Is there a complete gap above band 1 of a tetragonal lattice with space group P4mm?

An atom in the infinite continuum has H = −∇² + V with

V = 0.6 cos z + 0.6 sin z − 0.3 (cos x cos z + cos y cos z).

The coordinates are the phases bᵢ·r of the cell's reciprocal basis, so ∇² = ∂x² + ∂y² + 0.75∂z², with energies in units of ħ²b₁²/2m. Reciprocal vectors G = (h, j, l) have integer entries, and |G|² = h² + j² + 0.75l². Bound Δ = min E₂(k) − max E₁(k), over the whole Brillouin zone of the primitive cell.

Bounds are rounded outwards (lower ones down, upper ones up), and squared distances are rounded up. Percentages and bounds on Δ come from the printed numbers, unless marked “before rounding” or “by slope”.

Term by term V ≥ −(0.6×1 + 0.6×1 + 0.3×2) = −1.8, and subdividing the cell proves V ≥ v = −1.35.

Symmetry and time reversal leave 1/16 of the zone, a polyhedron with corners Γ = (0, 0, 0), Z = (0, 0, 1/2), X = (1/2, 0, 0), R = (1/2, 0, 1/2), M = (1/2, 1/2, 0) and A = (1/2, 1/2, 1/2), where |k|² ≤ 11/16. Plane waves up to a cutoff give upper bounds. On the rest H(k) ≥ d(G) = (|G| − |k|max)² − 1.35. If every d exceeds 0.6, subtracting Σ V|G⟩⟨G|V/(d − 0.6) over them (Schur) gives a lower matrix, whose levels below 0.6 are lower bounds at every k. Where a coarse search puts the edges, the two matrices give:

G² up to | waves | least d | E₁ at A | E₂ at X
3 | 29 | (√4 − 0.829)² − 1.35 ≈ 0.02 | ≤ 0.0503, no lower bound | ≤ −0.0426, no lower bound
5.75 | 81 | (√6.75 − 0.829)² − 1.35 ≈ 1.8 | [−0.0068, 0.0018] | [−0.0526, −0.0511]
9.75 | 147 | (√10 − 0.829)² − 1.35 ≈ 4.1 | [−0.00116, −0.00102] | [−0.051509, −0.051497]

With 147 waves, the symmetry points and corners show that Δ ≤ −0.0514 + 0.0012 = −0.0502:

k | levels for V = 0 | E₁ | E₂
Γ | 0, 3/4 (×2) | [−0.3767, −0.3766] | [0.5117, 0.5118]
Z | 3/16 (×2) | [−0.3599, −0.3598] | [0.3978, 0.3980]
X | 1/4 (×2) | [−0.1908, −0.1906] | [−0.0516, −0.0514]
R | 7/16 (×4) | [−0.1778, −0.1777] | [−0.0291, −0.0289]
M | 1/2 (×4) | [−0.0112, −0.0111] | [0.1455, 0.1456]
A | 11/16 (×8) | [−0.0012, −0.0010] | [0.1632, 0.1634]

In between, use that H(k) − |k|² is affine in k. Cut the domain into eight cells and freeze the lowest state of each centre. Its energy is at least E₁ and convex in k, so the corners prove E₁ ≤ 0.1096:

corners (worst 6 cells) | top Ritz value there
(1/4, 1/4, 1/4), X, R, A | −0.2040, −0.1014, −0.1277, 0.1096
(1/4, 1/4, 1/4), (1/2, 1/4, 1/4), M, A | −0.1974, −0.1006, 0.0859, 0.1060
Γ, X, M, (1/4, 1/4, 1/4) | −0.3583, −0.1403, 0.0987, −0.2268
(1/4, 1/4, 1/4), (1/4, 1/4, 1/2), R, A | −0.2121, −0.2308, −0.1315, 0.0974
(1/4, 1/4, 1/4), X, M, (1/2, 1/4, 1/4) | −0.1989, −0.1571, 0.0724, −0.0975
Γ, X, R, (1/4, 1/4, 1/4) | −0.3398, −0.1225, −0.0529, −0.2447

For E₂, cut the domain afresh, and in each cell add to the lower matrix a large multiple of the projector on the centre's lowest state. That has rank one, so the least eigenvalue μ is still at most E₂. For any point c, μ − |k − c|² is concave in k, so its least value at the corners bounds the whole cell. With rounded entries this gives E₂ ≥ −0.1125:

corners (worst 6 cells) | μ there | c | squared distance to c | least difference
(1/4, 1/4, 1/4), X, M, A | 0.2158, −0.0684, 0.0869, 0.1019 | (0.5, 0.15, 0.15) | 0.0800, 0.0394, 0.1394, 0.2144 | −0.1125
Γ, X, M, (1/4, 1/4, 1/4) | 0.5086, −0.0966, 0.0594, 0.2507 | (0.5, 0.09, 0) | 0.2581, 0.0081, 0.1681, 0.1350 | −0.1087
(1/4, 1/4, 1/4), X, R, (1/2, 1/4, 1/4) | 0.2223, −0.0685, −0.0471, 0.0014 | (0.5, 0, 0.22) | 0.1257, 0.0363, 0.0588, 0.0632 | −0.1059
Γ, X, (1/4, 0, 1/4), (1/4, 1/4, 1/4) | 0.5071, −0.1022, 0.2045, 0.2499 | X | 0.2500, 0, 0.1094, 0.1719 | −0.1022
(1/4, 0, 1/4), X, (1/2, 0, 1/4), (1/4, 1/4, 1/4) | 0.1976, −0.0867, −0.0770, 0.2502 | (0.5, 0, 0.1) | 0.0794, 0.0075, 0.0169, 0.1419 | −0.0942
Γ, Z, R, A | 0.4619, 0.3863, −0.0823, 0.0681 | (0.5, 0.1, 0.5) | 0.4475, 0.2600, 0.0100, 0.1600 | −0.0923

Conversely, E₁ ≥ −0.00116 at A and E₂ ≤ −0.051497 at X, so Δ ≤ −0.050337. The slack is the distance to that, as a share of its size. Now bisect the worst cell repeatedly, each half keeping its parent's bound if that is better. Here the corner values and distances aren't rounded. For comparison, the last column uses only that √(E + 1.35) has slope at most 1 in k, with at least as many cells.

cells | max E₁ ≤ | min E₂ ≥ | Δ ≥ | slack | time | Δ ≥, by slope
3 + 3 | 0.2008 | −0.1348 | −0.3356 | 567% | 0.2 s | −1.8340
8 + 8 | 0.1096 | −0.1092 | −0.2188 | 335% | 0.6 s | −1.2960
40 + 40 | 0.0360 | −0.0759 | −0.1119 | 122% | 3.2 s | −0.7129
200 + 200 | −0.0002 | −0.0524 | −0.0522 | 3.7% | 16 s | −0.3351
800 + 800 | −0.00102 | −0.05151 | −0.05049 | 0.30% | 65 s | −0.1790

So −0.05049 ≤ Δ ≤ −0.050337, and the bands overlap. Before rounding, the cutoff's uncertainty in the two levels behind the upper bound makes up nearly all of this interval. Discarding the cells whose bounds rule them out puts the minimum within 0.047 of X, up to symmetry.

The same proof at other depths gives:

V scaled by | max E₁ | min E₂ | Δ
0.5 | [0.3735, 0.3746] | [0.1591, 0.1604] | [−0.2155, −0.2131]
1 | [−0.00116, −0.00102] | [−0.05151, −0.051497] | [−0.05049, −0.050337]
1.5 | [−0.4145, −0.4125] | [−0.3231, −0.3217] | [0.0894, 0.0928]
2 | [−0.8542, −0.8506] | [−0.6270, −0.6250] | [0.2236, 0.2292]

The gap opens between 1 and 1.5 times this depth.